Lehmann's bounds on two ³A₁ levels of two electrons on three charges 2/3 (isosceles triangle with apex angle 120°, R = 2 bohr)

Two electrons move in the continuum around fixed point charges: X(1) and X(3) are each a distance R from X(2), at an angle of 120°, where R = 2. In atomic units Ĥ = h₁ + h₂ + 1/r₁₂, with h = −∇²/2 − (2/3)/r_X(1) − (2/3)/r_X(2) − (2/3)/r_X(3). Energies omit the Coulomb energy among the centres, 2·(4/9)/2 + (4/9)/3.464 ≈ 0.573. The point group is C2v, with X(1) at (0, 1.73, −0.33), X(2) at (0, 0, 0.67) and X(3) at (0, −1.73, −0.33). In the sector ³A₁ (totally symmetric), the levels are E₀ ≤ E₁ ≤ …, with each multiplet counted once. Enclose the lowest few together.

Energy bounds are rounded outwards (lower ones and ρ down, upper ones up), and certified gaps are rounded up. The height above E₀ and its percentage come from the printed bounds.

The states of h below −0.095 are counted by the eigenvalues above 1 of its Birman–Schwinger kernel. Expanding that in 1518 Sturmians, with a bound on the rest, shows that eigenvalue number 31 is at most 0.958, so there are only 30: 13×a₁ + 7×b₂ + 7×b₁ + 3×a₂. Gaussian orbitals |i⟩ approximate those, and 5×a₁ + 2×b₂ + a₂ + 2×b₁ more allow for correlation. Bounds on their residuals prove h ≥ Σ eᵢ|i⟩⟨i| − 0.095(1 − P), where P projects on all 40. These are the main ones used below, with their radius about the centre of charge, their mean inverse distance from each kind of centre (which shows where they sit) and their e:

orbital | √⟨r²⟩ | ⟨1/r_X(1)⟩ | ⟨1/r_X(2)⟩ | e
1a₁ | 1.88 | 0.56 | 0.78 | −0.8773
2a₁ | 3.27 | 0.36 | 0.46 | −0.4240
3a₁ | 4.8 | 0.26 | 0.33 | −0.3256
4a₁ | 5.0 | 0.29 | 0.26 | −0.2528
5a₁ | 6.1 | 0.19 | 0.20 | −0.2071
6a₁ | 7.5 | 0.18 | 0.20 | −0.1977
7a₁ | 9.5 | 0.14 | 0.17 | −0.1658
8a₁ | 10 | 0.15 | 0.14 | −0.1376

Without repulsion a configuration has its bare energy, the sum of its e. A state with an electron outside P is only known to lie above −0.8773 − 0.095 = −0.9723, a ceiling on every bound from these orbitals. Bazley's projection restores part of the repulsion: by Cauchy–Schwarz, 1/r₁₂ is at least the operator that is (Q r₁₂ Q)⁻¹ on a set Q of configurations and 0 elsewhere, so that replacement lowers every level.

Alone in Q, a configuration is lifted by 1/⟨r₁₂⟩, which is less than its true ⟨1/r₁₂⟩, while the others stay at their bare energies. The lowest few are:

sector | configuration | bare | ⟨r₁₂⟩ | bare + 1/⟨r₁₂⟩ | ⟨1/r₁₂⟩
³A₁ | 1a₁ 2a₁ | −0.8773 − 0.4240 = −1.3013 | 3.749 | −1.03 | 0.312
³A₁ | 1a₁ 3a₁ | −0.8773 − 0.3256 = −1.2029 | 4.852 | −1.00 | 0.241
³A₁ | 1a₁ 4a₁ | −0.8773 − 0.2528 = −1.1301 | 4.950 | −0.93 | 0.242
³A₁ | 1a₁ 5a₁ | −0.8773 − 0.2071 = −1.0844 | 6.010 | −0.92 | 0.195
³A₁ | 1a₁ 6a₁ | −0.8773 − 0.1977 = −1.0750 | 7.251 | −0.94 | 0.170
³A₁ | 1a₁ 7a₁ | −0.8773 − 0.1658 = −1.0431 | 9.088 | −0.93 | 0.138
³A₁ | 1a₁ 8a₁ | −0.8773 − 0.1376 = −1.0149 | 9.805 | −0.91 | 0.132

That projection supplies a ρ ≤ Eₙ. Take the lowest n Ritz functions ψ of K correlated Gaussians, with upper bounds λ and residuals r = (Ĥ − λ)ψ. If their matrix of (Ĥ − x)(Ĥ − ρ) has k negative eigenvalues, then at least k levels lie between x and ρ, so Eₙ₋ₖ > x. That is Lehmann's bound. Even with half its kinetic energy, h is certified to stay above −1.18. So with T the electrons' kinetic energy and any s > 0, Ĥ + c ≥ (T + s)/2 for c = 2.36 + s/2. Dividing the product by Ĥ + c gives a weighted bound, in which (ρ + c)μ takes the place of ‖r‖² when x is near λ, for a certified μ ≥ 2⟨r|(T + s)⁻¹|r⟩. For comparison, "one by one" estimates the gap from applying that to single functions from the top down, each taking as its ρ the better of the result for the level above and Bazley's bound on it.

³A₁ has 18·17/2 (a₁⊗a₁) + 9·8/2 (b₂⊗b₂) + 9·8/2 (b₁⊗b₁) + 4·3/2 (a₂⊗a₂) = 231 configurations. With Q made from the lowest orbitals:

orbitals | size of Q | E₀ ≥ | E₁ ≥ | E₂ ≥
3 | 1 | −1.2029 | −1.1301 | −1.0844
6 | 6 | −1.0844 | −1.0750 | −1.0431
9 | 9 | −1.0844 | −1.0750 | −1.0431
13 | 21 | −1.0431 | −1.0333 | −1.0149
30 | 123 | −1.0322 | −0.9988 | ceiling
35 | 167 | −1.0311 | −0.9985 | ceiling
40 | 231 | −1.0277 | −0.9969 | ceiling

Take n = 2, ρ = −0.973, s = 0.5 and c = 2.61. In brackets is each Ritz value's gap to its weighted lower bound, with both rounded outwards:

K | λ₀ | λ₁ | seconds
8 | −1.007 (0.971) | −0.984 (0.738) | 0.4
16 | −1.0199 (0.3763) | −0.9920 (0.3134) | 1.4
32 | −1.0241 (0.0910) | −0.9946 (0.0985) | 2.8
64 | −1.0251 (0.0148) | −0.9953 (0.0222) | 7.3
128 | −1.0253 (0.0024) | −0.9954 (0.0038) | 23
256 | −1.02536 (0.00032) | −0.99544 (0.00047) | 81

At K = 256, the certified gaps compare with the estimates from the matrix's diagonal alone:

level | ‖r‖²/(ρ − λ) | unweighted gap | μ(ρ + c)/(ρ − λ) | weighted gap | one by one
E₀ | 0.00524/0.05236 ≈ 0.10 | 0.16 | 1.00×10⁻⁵·1.637/0.05236 ≈ 0.00031 | 0.00032 | 0.00055
E₁ | 0.00411/0.02244 ≈ 0.18 | 0.13 | 6.29×10⁻⁶·1.637/0.02244 ≈ 0.00046 | 0.00047 | 0.00046

Unweighted, λ − ‖r‖²/(ρ − λ) is lower for the top function (about −1.18) than for the first (−1.13), and counting down from ρ gives the lowest bound to E₀.

level | leading configurations (uncertified) | best enclosure | height above E₀
E₀ | 1a₁ 2a₁ 82%, 1a₁ 6a₁ 12% | [−1.02568, −1.02536] | —
E₁ | 1a₁ 3a₁ 76%, 1a₁ 7a₁ 18% | [−0.99591, −0.99544] | [0.02945, 0.03024] (±1.3%)